An electron and a repulsive charge in a disc with a magnetic field: local-energy bounds

In effective atomic units, H = ½(−i∇ + A)² + 1/r acts in the 2D continuum region r < 0.25, with ψ = 0 at r = 0.25. The vector potential A_φ = 32r describes a uniform field B = 64. States go as e^(imφ). Bound E, the lowest level with m = 0, from both sides. Levels are counted within that sector.

Bounds, including intermediate ones, are rounded outwards (lower ones down, upper ones up). Gaps and shortfalls come from the printed numbers.

Here ½(m/r + A_φ)² = 512r². Since 1/r + 512r² ≥ 15.1, and the lowest level without it is at least 46.26, E ≥ 61.36.

Put r = 0.25x and write the radial function as f(x). On 0 < x < 1,
  Hf = [−8x f″ − 8f′ + (4 + 32x³)f]/x.
The boundary condition is f(1) = 0. If f > 0 inside, E lies between the extremes of the local energy e = Hf/f (Barta). For e to stay finite, f needs f′(0) = ½f(0) (the cusp) and f″(1) = −f′(1).

For f = a₀ + a₁x + a₂x² + a₃x³ that means a₀ − 2a₁ = 0, a₀ + a₁ + a₂ + a₃ = 0 and a₁ + 4a₂ + 9a₃ = 0, so f = 10 + 5x − 26x² + 11x³ = (1 − x)(10 + 15x − 11x²). Then e = (852 − 44x + 320x² + 480x³ − 352x⁴)/(10 + 15x − 11x²), which is least near x = 0.42 and greatest at x = 1, so 63.6 ≤ E ≤ 628/7.

Degree 7 allows:
  f = (1 − x)(32 + 48x − 17x² − 37x³ + 9x⁴ + 15x⁵ − 6x⁶) = 32 + 16x − 65x² − 20x³ + 46x⁴ + 6x⁵ − 21x⁶ + 6x⁷,
  f′ = 16 − 130x − 60x² + 184x³ + 30x⁴ − 126x⁵ + 42x⁶,
  f″ = −130 − 120x + 552x² + 120x³ − 630x⁴ + 252x⁵,
  x·Hf = 2144x + 1180x² − 4944x³ − 504x⁴ + 3992x⁵ − 3076x⁶ + 1496x⁷ + 192x⁸ − 672x⁹ + 192x¹⁰,
  e = (2144 + 3324x − 1620x² − 2124x³ + 1868x⁴ − 1208x⁵ + 288x⁶ + 480x⁷ − 192x⁸)/(32 + 48x − 17x² − 37x³ + 9x⁴ + 15x⁵ − 6x⁶).
Expand both polynomials in x^j(1 − x)^(8 − j):
j | numerator | denominator | ratio
0 | 2144 | 32 | 67.000
1 | 20476 | 304 | 67.355
2 | 81680 | 1215 | 67.226
3 | 178024 | 2661 | 66.901
4 | 233368 | 3489 | 66.887
5 | 189028 | 2813 | 67.198
6 | 92168 | 1372 | 67.178
7 | 24984 | 374 | 66.802
8 | 2960 | 44 | 67.273
The denominators are positive, so f has no other zero and e is a weighted mean of the ratios. Rows 7 and 1, rounded outwards, prove 66.802 ≤ E ≤ 67.356. Subdivision sharpens that to 67.000 ≤ E ≤ 67.273, with e least at x = 0.

The next level in the sector is Δ ≈ 204 higher. Polynomials fitted to flatten e about a numerical solution's energy, checked exactly, give:
degree | lower | upper | gap/Δ | seconds
5 | 66.1 | 68.1 | 0.0098 | 0.007
7 | 67.031 | 67.128 | 4.8e-4 | 0.01
9 | 67.0777 | 67.0803 | 1.3e-5 | 0.02
11 | 67.078936 | 67.078988 | 2.5e-7 | 0.02

At E ≈ 67.08 the eigenfunction's series begins 1 + 0.5x − 2.03x² − 0.579x³ + 1.30x⁴ + 0.300x⁵, and f/32 begins 1 + 0.5x − 2.03x² − 0.625x³ + 1.44x⁴ + 0.188x⁵. The printed f of degree 7 has ⟨r⟩ ≈ 0.1076, against 0.1076 for the eigenfunction (both uncertified). Its bounds are 0.0013 Δ apart, while its mean energy is only 3.2e-8 Δ above E (from unrounded values). The comparison bound falls short of the best upper bound by 0.028 Δ (potential's minimum).

The sector's lowest level of H + gr² is concave in g, with slope ⟨r²⟩. Local-energy bounds put it above 68.463 at g = 100, above 65.682 at g = −100 and below 67.079 at g = 0. The two chords give 0.01384 ≤ ⟨r²⟩ ≤ 0.01397.